Replacing the long-range repulsion in a C₈H₆ hydrocarbon with one triangle and one pentagon by a short-range lower bound

The molecule is C₈H₆, with the SMILES C=CC1=CC2=CC2=C1. Its eight carbons, numbered in that order, have one π orbital each, and the nine bonds are 1–2–…–8, 3–8 and 5–7. The Hamiltonian is H = −t Σ hᵢⱼ + U Σ nᵢ↑nᵢ↓ + Σ Vᵢⱼ(nᵢ − 1)(nⱼ − 1), where hᵢⱼ = Σσ (c†ᵢσ cⱼσ + h.c.) hops along a bond. Here t = 2.4 eV and U = 11.26 eV. The geometry is idealized as flat, with bonds of 1.4 Å, regular rings, radial bonds from the rings and 120° angles in the chains; 1–2–3–8 is trans. The last sum has each pair of atoms once. At r Å apart, Vᵢⱼ is Ohno's form U/√(1 + (Ur/14.4)²) rounded to 0.01 eV, which at the shortest distances gives 7.59 eV at 1.40 Å, 5.54 eV at 2.265 Å and 5.25 eV at 2.425 Å.

E₀ is the lowest energy of this finite Pariser–Parr–Pople model with eight π electrons. How much of the repulsion can a short-range model keep, while staying below it as an operator?

Bounds are rounded outwards (lower ones down, upper ones up), and the uniform repulsion W is rounded down. Errors come from the printed numbers.

Up to one-body terms the repulsion is ½Σᵢⱼ Vᵢⱼnᵢnⱼ, with Vᵢᵢ = U. Its rows are:
atom 1: 11.26, 7.59, 5.25, 4.51, 3.22, 2.51, 2.98, 3.64
atom 2: 7.59, 11.26, 7.59, 5.14, 3.75, 2.92, 3.75, 5.14
atom 3: 5.25, 7.59, 11.26, 7.59, 5.54, 4.00, 5.54, 7.59
atom 4: 4.51, 5.14, 7.59, 11.26, 7.59, 4.70, 5.54, 5.54
atom 5: 3.22, 3.75, 5.54, 7.59, 11.26, 7.59, 7.59, 5.54
atom 6: 2.51, 2.92, 4.00, 4.70, 7.59, 11.26, 7.59, 4.70
atom 7: 2.98, 3.75, 5.54, 5.54, 7.59, 7.59, 11.26, 7.59
atom 8: 3.64, 5.14, 7.59, 5.54, 5.54, 4.70, 7.59, 11.26

Put xᵢ = nᵢ − ρᵢ, with ρ = (1, 0.99, 0.96, 1.14, 0.96, 0.85, 0.96, 1.14) rounded from the density of H's numerical ground state, so that Σxᵢ = 0; all eigenvalues below are on such neutral vectors. If V − W is positive semidefinite on them, dropping ½x·(V − W)x can only lower the energy. This is Onsager's argument, and it leaves the repulsion W and a one-body potential. The simpler model's ground state, tried in the full H, also gives an upper bound. A uniform on-site W can be as large as V's least eigenvalue, 1.960 eV, whose charge pattern is (0.20, −0.36, 0.65, −0.43, 0.25, −0.14, 0.17, −0.34). With W = 1.96 eV, the dropped term's mean in H's numerical ground state is spread over V's eigenvectors as follows.

eigenvalue v | ⟨x²⟩ along it | ½(v − 1.96)⟨x²⟩
1.960 | 0.7870 | 0.000
2.394 | 0.5841 | 0.127
2.814 | 0.6271 | 0.268
3.954 | 0.5371 | 0.535
6.900 | 0.2528 | 0.624
7.860 | 0.2380 | 0.702
14.882 | 0.0915 | 0.591

A small semidefinite program then chooses, for each of two ranges, a W that is positive semidefinite on neutral vectors and makes that mean nearly least, and V − W ⪰ 0 is checked exactly after rounding. The table has each entry where some W isn't 0.

atom or pair | V | W on-site | W up to one bond
1 | 11.26 | 3.57 | 6.23
2 | 11.26 | 2.48 | 3.79
3 | 11.26 | 0.45 | 3.49
4 | 11.26 | 2.02 | 5.27
5 | 11.26 | 2.44 | 5.39
6 | 11.26 | 2.65 | 6.24
7 | 11.26 | 2.23 | 5.20
8 | 11.26 | 2.80 | 4.70
1–2 | 7.59 | 0 | 1.71
2–3 | 7.59 | 0 | 0.92
3–4 | 7.59 | 0 | 1.33
3–8 | 7.59 | 0 | 1.15
4–5 | 7.59 | 0 | 1.94
5–6 | 7.59 | 0 | 2.55
5–7 | 7.59 | 0 | 1.71
6–7 | 7.59 | 0 | 2.40
7–8 | 7.59 | 0 | 1.71

Each interacting model's energy is certified by Cholesky factorization in every spin sector, in about 9.3 s. The best determinant found gives −17.661 eV, which is 1.048 eV above the last row's upper bound. Errors are measured from that bound, as shares of this correlation energy.

W | largest eigenvalue of V − W | dropped term's mean in H's state | Σ⟨nᵢ↑nᵢ↓⟩ in the simpler model | E₀ ≥ | E₀ ≤ | lower bound's error
none (Hartree) | 14.88 | 5.903 | 2.01 | −25.636 | −17.487 | 661%
uniform on-site | 12.92 | 2.847 | 1.78 | −21.964 | −18.175 | 311%
on-site | 12.27 | 2.346 | 1.72 | −21.392 | −18.266 | 256%
up to one bond | 6.64 | 0.775 | 1.64 | −19.531 | −18.657 | 78%
all of V | 0.00 | 0.000 | 1.59 | −18.710 | −18.709 | –

Cutting V off in the fluctuations x, while keeping the one-body potential, isn't safe. Taking U alone or U and the bonds' Vᵢⱼ as W leaves least eigenvalues of −9.30 and −11.46 eV in V − W, and gives energies of about −10.436 and −20.968 eV, the first of which is above E₀.